Rydberg blockade on a line of 15, at detuning Δ = 2

15 atoms are numbered along a line, and atoms up to three places apart are blockaded. No such pair may be doubly excited. In units of half the Rabi frequency, H = −Σ σˣᵢ − Δk on the allowed configurations, where k counts excited atoms and Δ = 2. Bound the lowest energy E₀.

Bounds, including those on Hψ/ψ, ⟨k⟩ and the cliques' levels, are rounded outwards (lower ones down, upper ones up). Widths come from the printed bounds.

Keeping the blockade only inside the cliques {1,2,3,4}, {5,6,7,8}, {9,10,11,12}, {13,14,15} enlarges the space, which can only lower the energy. Each clique is then a superatom whose drive grows as √size, with lowest level −(2 + √(4 + 4×4))/2 > −3.237 and −(2 + √(4 + 4×3))/2 = −3, so E₀ ≥ −3×3.237 − 3 = −12.711.

Off-diagonal elements are ≤ 0, so E₀ ≥ min Hψ/ψ for any ψ > 0 (Barta). The N(k) configurations with k excitations leave at most F(k) atoms free to be excited. Take ψ = 0.85ᵏ. Then Hψ/ψ (last column) is lowest for an excited set that leaves the most free:
k | N | such a set | its free atoms | F | −k/0.85 − 2k − 0.85F ≥
0 | 1 | {} | {1…15} | 15 | −12.75
1 | 15 | {1} | {5…15} | 11 | −12.53
2 | 66 | {1,5} | {9…15} | 7 | −12.31
3 | 84 | {1,5,9} | {13,14,15} | 3 | −12.08
4 | 15 | {1,5,9,13} | {} | 0 | −12.71
So this ψ gives E₀ ≥ −12.75. From above, ψ = 0.95ᵏ weights the rows by N×0.9025ᵏ ≈ 1, 13.5, 53.8, 61.7, 9.95. The unrounded weights give ⟨k⟩ ≥ 2.472, so E₀ ≤ −(2 + 2/0.95)⟨k⟩ ≤ −10.14.

Now let ψ be any function of k. Barta gives E₀ ≥ −12.33 if every ratio r(k) = ψ(k+1)/ψ(k) has F(k)r(k) ≤ 12.33 − 2k − k/r(k−1). Rounding each down:
  r(0) = 12.33/15 → 0.822
  r(1) = (12.33 − 2 − 1/0.822)/11 → 0.828
  r(2) = (12.33 − 4 − 2/0.828)/7 → 0.844
  r(3) = (12.33 − 6 − 3/0.844)/3 → 0.925
and finally 12.33 − 8 − 4/0.925 ≈ 0.0057 ≥ 0. This is a tridiagonal eigenproblem with squared off-diagonals (k+1)F(k) = 15, 22, 21, 12. Rayleigh's upper bound replaces F(k) by its mean (k+1)N(k+1)/N(k), giving 15, 2²×66/15 ≈ 17.6, 3²×84/66 ≈ 11.5, 4²×15/84 ≈ 2.86.

Or each excited atom brings its own factor:
atoms | neighbours | factor | true occupation ≈
1, 15 | 1: {2,3,4} | 0.91 | 0.61
2, 14 | 2: {1,3,4,5} | 0.91 | 0.14
3, 13 | 3: {1,2,4,5,6} | 0.91 | 0.03
4, 12 | 4: {1,2,3,5,6,7} | 0.47 | 0.01
5, 11 | 5: {2,3,4,6,7,8} | 0.91 | 0.31
6, 10 | 6: {3,4,5,7,8,9} | 0.91 | 0.27
7, 9 | 7: {4,5,6,8,9,10} | 0.91 | 0.12
8 | 8: {5,6,7,9,10,11} | 0.47 | 0.01
Of the 181 configurations, none is worse than the first of these three:
  {2,6,10,14} excited, none free: −8 − 4/0.91 ≥ −12.396
  {1,5,9,13} excited, none free: −8 − 4/0.91 ≥ −12.396
  {1,6,10,14} excited, none free: −8 − 4/0.91 ≥ −12.396
So E₀ ≥ −12.396, against −12.75 with one factor.

Barta's and Rayleigh's bounds, each optimized separately, with parameters counted after symmetry and widths relative to the 2.9221 that driving provably gains below −8:
  ψ(k), from the two tridiagonal eigenvalues (4 parameters): [−12.3264, −10.3053], 69%
  a factor per excited atom (8 parameters): [−12.3772, −10.8081], 54%
  × a function of k (11 parameters, 0.1 s): [−11.9118, −10.8271], 37%
  × a factor per free atom (18 parameters): [−11.1551, −10.9109], 8.4%
  × pair factors at distance 2 in the blockade graph (27 parameters, 0.1 s): [−11.0015, −10.9159], 2.9%
  eigenvector (all 181 configurations): [−10.9222, −10.9221]

Eigenvectors also give E₀ ≥ −10.195 at Δ = 1.75 and −11.6885 at 2.25. By concavity in Δ, the ground state's ⟨k⟩ lies between 4(10.9221 − 10.195) = 2.9084 and 4(11.6885 − 10.9221) = 3.0656.